Testing the textbook uncertainty estimate for a Coulomb-plus-linear potential in three dimensions

(a) A particle in three dimensions has H = −∇² + V with V = 9r − 4/r (ħ²/2m = 1). E₀ is its lowest energy with angular momentum ℓ = 2. The kinetic energy here is at least (49/4)/⟨r²⟩. Let C be the minimum over s > 0 of F = 49/(4s²) + V(s). Prove or refute the claim E₀ ≥ C.
(b) As in (a), with V = 9r − 10/r.

Bounds, including those on C, are rounded outwards (lower ones down, upper ones up). Gaps and percentages come from the rounded numbers as printed.

(a) Writing ψ = r²Yf(r), with Y a spherical harmonic, makes f a radial function in 7 dimensions, with ∇²f = f″ + 6f′/r and weight r⁶.

Jensen's inequality would settle it if V were convex in r², but 9r and −4/r are concave in it. Here F = 9s − 4/s + 49/(4s²), and
  s²(F − 95/6) = 9s³ − 95s²/6 − 4s + 49/4 = 9s(s − 4/3)² + (49/6)(s − 60/49)² + 1/196 ≥ 0
while F(4/3) = 12 − 3 + 441/64 = 1017/64 < 15.90. So C is at most that, and at least 95/6 > 15.83.

The state f = e^(−a²r²/2) has ⟨rⁿ⁺²⟩/⟨rⁿ⟩ = (n + 7)/(2a²) and ⟨r⟩ = 16/(5√π·a), and kinetic energy 7a²/2. So ⟨H⟩ = 7a²/2 + 144/(5√π·a) − 64a/(15√π), which has a minimum near a = 1.45, and a = 3/2 gives E₀ ≤ 63/8 + 96/(5√π) − 32/(5√π) = 63/8 + 64/(5√π) < 15.10. That is less than C, so the claim is false.

A valid lower bound. For real W(r), integrating ‖f′ + Wf‖² by parts gives H = A†A + U, with A = d/dr + W and U = V + div W − W², where div W = W′ + 6W/r (it is enough to treat f that vanish near r = 0). As A†A ≥ 0, E₀ ≥ inf U, and a number lies under U if the difference can be written with no negative term. With W = a, U = 9r − a² + (6a − 4)/r, and inf U is largest near a = 2.63. For W = 3,
  div W = 18/r and W² = 9
  U = 9r − 9 + 14/r
  r(U − 67/5) = 9r² − 112r/5 + 14 = 9(r − 56/45)² + 14/225 ≥ 0
so E₀ ≥ 67/5 = 13.4.

So 13.40 ≤ E₀ ≤ 15.10, a gap of 23% of the kinetic energy (7.37). Numerically (uncertified) E₀ ≈ 14.991. On the same scale the lower bound misses it by 22%, and the upper by 1.5%. C ≈ 15.871 lies above the numerical E₀ by 12% of that scale.

(b) Jensen's inequality would settle it if V were convex in r², but 9r and −10/r are concave in it. Here F = 9s − 10/s + 49/(4s²), and
  s²(F − 87/8) = 9s³ − 87s²/8 − 10s + 49/4 = 9s(s − 7/6)² + (81/8)(s − 89/81)² + 17/648 ≥ 0
while F(6/5) = 54/5 − 25/3 + 1225/144 = 7901/720 < 10.98. So C is at most that, and at least 87/8 > 10.87.

Take f = φ = r e^(−4r), so that f′/φ = 1/r − 4. Averaging over the normalized φ², ⟨rⁿ⁺¹⟩/⟨rⁿ⟩ = (n + 9)/8, so ⟨1/r²⟩ = 8/7, ⟨1/r⟩ = 1 and ⟨r⟩ = 9/8. Then
  kinetic = ⟨16 − 8/r + 1/r²⟩ = 16 − 8 + 8/7 = 64/7
  potential = ⟨9r − 10/r⟩ = 81/8 − 10 = 1/8
and E₀ ≤ 64/7 + 1/8 = 519/56 < 9.27. That is less than C, so the claim is false.

A valid lower bound. With W = a, U = 9r − a² + (6a − 10)/r, and inf U is largest near a = 3.08. For W = 3,
  div W = 18/r and W² = 9
  U = 9r − 9 + 8/r
  r(U − 63/8) = 9r² − 135r/8 + 8 = 9(r − 15/16)² + 23/256 ≥ 0
so E₀ ≥ 63/8 > 7.87.

So 7.87 ≤ E₀ ≤ 9.27, a gap of 14% of the kinetic energy (10.1). Numerically (uncertified) E₀ ≈ 9.192. On the same scale the lower bound misses it by 13%, and the upper by 0.77%. C ≈ 10.914 lies above the numerical E₀ by 17% of that scale.